Cutting a ring of 12 sites into fragments: lower bounds in the extended Hubbard model

The 12 sites have one orbital each, and the 12 bonds are 1–2–…–12 and 1–12. The Hamiltonian is H = −t Σ hᵢⱼ + U Σ nᵢ↑nᵢ↓ + V Σ (nᵢ − 1)(nⱼ − 1), where hᵢⱼ = Σσ (c†ᵢσ cⱼσ + h.c.) hops along a bond. Here t = 1, U = 2 and V = 0.5 on the bonds, so energies are in units of t.

We bound E₀, the lowest energy of this finite lattice model with 12 electrons, using interacting pieces of at most four sites.

Bounds are rounded outwards (lower ones down, upper ones up). Gaps and percentages come from the printed numbers.

From above, the best determinant found, which breaks spin symmetry with |n↑ − n↓| up to 0.34, gives −10.436 and a Lanczos vector of spin 0 over 853,776 determinants gives E₀ ≤ −10.926, with a hopping energy of −14.3. For a lower bound, put xᵢ = nᵢ − 1 and qᵢ = xᵢ²/2. Since Σxᵢ = 0, the on-site terms equal 2Σqᵢ. If H is cut into pieces, E₀ is at least the sum of their lowest eigenvalues, each taken over all electron numbers N and spins S (Anderson's bound).

Start with the bonds. Each term is shared equally among those of the 12 pieces that contain it. Like pieces share a row.

piece | how many | N, S | energy ≥
−h₁₂ + q₁ + q₂ + (1/2)x₁x₂ | 12 | 2, 0 | −1.7656

So E₀ ≥ −12×1.7656 = −21.1872.

The next table tunes the shares, then adds a free-electron piece that spans the whole graph (its minimum is −Σ|one-electron levels|), and then lets overlapping pieces trade terms Sᵢ·Sⱼ, xᵢxⱼ and longer hops that cancel in the sum.

pieces | how many | sites in each | equal | tuned | free piece | trades | gap/hopping energy | seconds
bonds | 12 | 2 | −21.19 | −21.19 | −14.28 | −14.28 | 23% | 0.1
stars (a site and its neighbours) | 12 | 3 | −13.87 | −13.08 | −12.55 | −12.55 | 11% | 0.2
connected sets of four | 12 | 4 | −14.18 | −12.92 | −12.34 | −11.53 | 4.2% | 0.4

For the connected sets of four, the three steps remove 39%, 18% and 25% of the equal shares' gap.

Here is a whole certificate on the connected sets of four, with the shares from the column “trades” rounded. Copies are images under the symmetries of H. A piece's slack is its mean in the symmetry-averaged trial state less its bound.

piece | copies | N, S | energy ≥ | slack
−0.29(h₁₂ + h₃₄) − 0.11h₁₄ − 0.31h₂₃ − 0.03(q₁ + q₄) + 1.03(q₂ + q₃) − 0.04(x₁x₂ + x₃x₄) + 0.58x₂x₃ − 0.09(S₁·S₂ + S₃·S₄) + 0.18S₂·S₃ | 12 | 4, 0 | −0.789 | 0.042
−0.11(h₁₂ + h₁,₁₂ + h₂₃ + h₃₄ + h₄₅ + h₅₆ + h₆₇ + h₇₈ + h₈₉ + h₉,₁₀ + h₁₀,₁₁ + h₁₁,₁₂) + 0.11(h₁₄ + h₁,₁₀ + h₂₅ + h₂,₁₁ + h₃₆ + h₃,₁₂ + h₄₇ + h₅₈ + h₆₉ + h₇,₁₀ + h₈,₁₁ + h₉,₁₂) | 1 | free | −2.083 | 0.118

So E₀ ≥ −12×0.789 − 2.083 = −11.551. The slacks of all copies add up to 0.622, which is this certificate's gap up to rounding, and 81% of that lies in the piece on {1, 2, 3, 4} and its images. The best entry in the table of all the cuts gives −11.53 ≤ E₀ ≤ −10.926.